Order of two Bloch levels at H in a body-centred cubic lattice with space group I432

A particle in the infinite continuum has H = −∇² + V, with

V = −0.8 C₁ + 2 C₂ + 0.8 C₃
C₁ = cos(x + y) + cos(x − y) + cyclic
C₂ = cos 2x cos y cos z + cyclic
C₃ = sin 3x sin 2y sin z − sin 3x sin y sin 2z + cyclic

Lengths are in units of a/2π and energies of (2πħ/a)²/2m, for a cube of side a. Reciprocal vectors G = (h, j, l) have integer entries with h + j + l even, and |G|² = h² + j² + l².

At Bloch vector k = (1, 0, 0), sector A is even under (x, y, z) → (−y, −x, −z) and (−z, y, x). Sector B is even under (z, y, −x), and odd under (x, −y, −z). Bound their lowest levels, E_A and E_B, and Δ = E_B − E_A. “+ cyclic” adds the two images, under x → y → z → x, of all the terms before it in its sum.

Bounds are rounded outwards (lower ones down, upper ones up), and each term in a sum's upper bound is rounded up. Percentages, and bounds on Δ for this V, come from the printed numbers.

Term by term V ≥ −(0.8×6 + 2×3 + 0.8×6) = −15.6, and subdividing the cell proves V ≥ v = −3.65.

Sector A has symmetrized waves of kinetic energy 1, 3, 5, …, of which six are needed.

function | kinetic energy t | mean square
f₁ = cos x + cos y + cos z | 1 | 3/2
f₂ = cos x cos y cos z | 3 | 1/8
f₃ = cos 2x cos y + cos 2x cos z + cyclic | 5 | 3/2
f₄ = cos 2x cos 2y cos z + cyclic | 9 | 3/8
f₅ = cos 3x cos y cos z + cyclic | 11 | 3/8
f₆ = sin 4x sin 2y sin z − sin 4x sin y sin 2z + cyclic | 21 | 3/4

C₁f₁ = 2 f₁ + 6 f₂ + f₃
C₂f₁ = (3/2) f₂ + (1/2) f₃ + f₄ + (1/2) f₅
C₃f₁ = (1/2) f₆
Vf₁ = −1.6 f₁ − 1.8 f₂ + 0.2 f₃ + 2 f₄ + f₅ + 0.4 f₆

So f₁ has energy θ = 1 − 1.6 = −0.6, and squared couplings (after normalization) w₂ = 1.8²/12 = 0.27, w₃ = 0.2² = 0.04, w₄ = 2²/4 = 1, w₅ = 1²/4 = 0.25 and w₆ = 0.4²/2 = 0.08. W = V − v is nonnegative with mean 2.05 in f₁, so Cauchy–Schwarz gives W ≥ |Wf₁⟩⟨Wf₁|/⟨f₁, Wf₁⟩ (Aronszajn). This rank-one term lifts the lowest level of −∇² + v from −2.65 to at least E, for any E between that and the next level, −0.65, at which Σ w/(t + v − E) ≤ 2.05²/(E + 2.65) − 2.05. At E = −1.15 the left side is 0.27/0.5 + 0.04/2.5 + 1/6.5 + 0.25/8.5 + 0.08/18.5 ≤ 0.540 + 0.016 + 0.154 + 0.030 + 0.005 = 0.745 and the right is at least 0.751, so E_A ≥ −1.15. V averages 0 in f₂, so f₁ + u f₂ has energy (−0.6 − 0.3 u + 0.25 u²)/(1 + (1/12) u²), and u = 0.49 gives E_A ≤ −0.67.

Sector B starts at t = 1, 3, 5, …, of which eleven are needed.

function | t | mean square
g₁ = sin y | 1 | 1/2
g₂ = cos x sin y cos z | 3 | 1/8
g₃ = cos x sin 2y + sin 2y cos z | 5 | 1/2
g₄ = sin 2x cos 2y sin z − sin x cos 2y sin 2z | 9 | 1/4
g₅ = cos 2x sin 2y cos z + cos x sin 2y cos 2z | 9 | 1/4
g₆ = sin 3x cos y sin z − sin x cos y sin 3z | 11 | 1/4
g₇ = cos x sin 3y cos z | 11 | 1/8
g₈ = sin 3x sin 2z − sin 2x sin 3z | 13 | 1/2
g₉ = sin 3x cos 2y sin 2z − sin 2x cos 2y sin 3z | 17 | 1/4
g₁₀ = sin 3x cos 3y sin z − sin x cos 3y sin 3z | 19 | 1/4
g₁₁ = sin 2x cos 4y sin z − sin x cos 4y sin 2z | 21 | 1/4

C₁g₁ = 2 g₂ + g₃
C₂g₁ = −(1/2) g₂ + (1/2) g₅ + (1/2) g₇
C₃g₁ = −(1/2) g₄ + (1/2) g₆ − (1/2) g₈ + (1/2) g₉ − (1/2) g₁₀ + (1/2) g₁₁
Vg₁ = −2.6 g₂ − 0.8 g₃ − 0.4 g₄ + g₅ + 0.4 g₆ + g₇ − 0.4 g₈ + 0.4 g₉ − 0.4 g₁₀ + 0.4 g₁₁

Here θ = 1, and w₂ = 2.6²/4 = 1.69, w₃ = 0.8² = 0.64, w₄ = 0.4²/2 = 0.08, w₅ = 1²/2 = 0.5, w₆ = 0.4²/2 = 0.08, w₇ = 1²/4 = 0.25, w₈ = 0.4² = 0.16, w₉ = 0.4²/2 = 0.08, w₁₀ = 0.4²/2 = 0.08 and w₁₁ = 0.4²/2 = 0.08. Now W has mean 3.65, and E = −1.05 lies between −2.65 and −0.65. The sum is 1.69/0.4 + 0.64/2.4 + 0.58/6.4 + 0.33/8.4 + 0.16/10.4 + 0.08/14.4 + 0.08/16.4 + 0.08/18.4 ≤ 4.225 + 0.267 + 0.091 + 0.040 + 0.016 + 0.006 + 0.005 + 0.005 = 4.655, against 3.65²/1.6 − 3.65 ≥ 4.676, so E_B ≥ −1.05. V averages 0 in g₂, so g₁ + u g₂ has energy (1 − 1.3 u + 0.75 u²)/(1 + 0.25 u²), and u = 0.98 gives E_B ≤ 0.36.

So far −0.38 ≤ Δ ≤ 1.51, which leaves the order open. Now let P project on a sector's n functions of least kinetic energy, listed above or not. Ritz's upper bound ignores the rest. Schur's lower bound keeps the couplings to them, but lowers V to −3.65 among them. Aronszajn's lowers W = V + 3.65 ≥ 0 to WP(PWP)⁻¹PW, and also bounds the second level, which Temple's inequality needs.

sector | n | Ritz (upper) | Schur | Aronszajn | Temple | (upper − best lower)/splitting | time
A | 1 | −0.60 | −1.26 | −1.15 | −4.60 | 64% | 2 ms
A | 3 | −0.67 | −0.87 | −0.85 | −1.07 | 21% | 2 ms
A | 7 | −0.8027 | −0.8071 | −0.8070 | −0.8247 | 0.50% | 2 ms
A | 16 | −0.80613 | −0.80639 | −0.80639 | −0.80813 | 0.030% | 3 ms
A | 37 | −0.80635433 | −0.80635480 | −0.80635480 | −0.80636182 | 5.5×10⁻⁵% | 5 ms
B | 1 | 1.00 | −1.47 | −1.05 | no bound | 240% | 2 ms
B | 5 | 0.116 | 0.018 | 0.024 | −0.193 | 11% | 3 ms
B | 12 | 0.074 | 0.040 | 0.041 | −0.074 | 3.9% | 4 ms
B | 30 | 0.04909 | 0.04825 | 0.04827 | 0.04149 | 0.096% | 6 ms
B | 74 | 0.0483809 | 0.0483735 | 0.0483735 | 0.0482600 | 0.00087% | 17 ms

Hence 0.85472783 ≤ Δ ≤ 0.85473570, and A is lower. Among all the levels at this k (uncertified), E_A is band 1 and E_B is shared by bands 2 to 4.

First-order perturbation theory gives Δ = 1.6. Second order gives −0.6 − 0.27/2 − 0.04/4 − 1/8 − 0.25/10 − 0.08/20 ≈ −0.899 for A, which is provably too low, by about 11% of |Δ|. For B it gives 1 − 1.69/2 − 0.64/4 − 0.58/8 − 0.33/10 − 0.16/12 − 0.08/16 − 0.08/18 − 0.08/20 ≈ −0.137, which is provably too low, by about 22% of |Δ|.

By Hellmann–Feynman, ⟨C⟩ is a level's slope in that term's amplitude. Every term has mean 0 in g₁. The means in the converged states are uncertified, and the last column is proved.

term | mean in f₁ | in state A | in state B | Δ without the term
C₁ | 2 | 2.32 | 1.38 | [0.261, 0.262]
C₂ | 0 | −0.05 | −0.25 | [1.74, 1.75]
C₃ | 0 | −0.01 | −0.03 | [0.863, 0.864]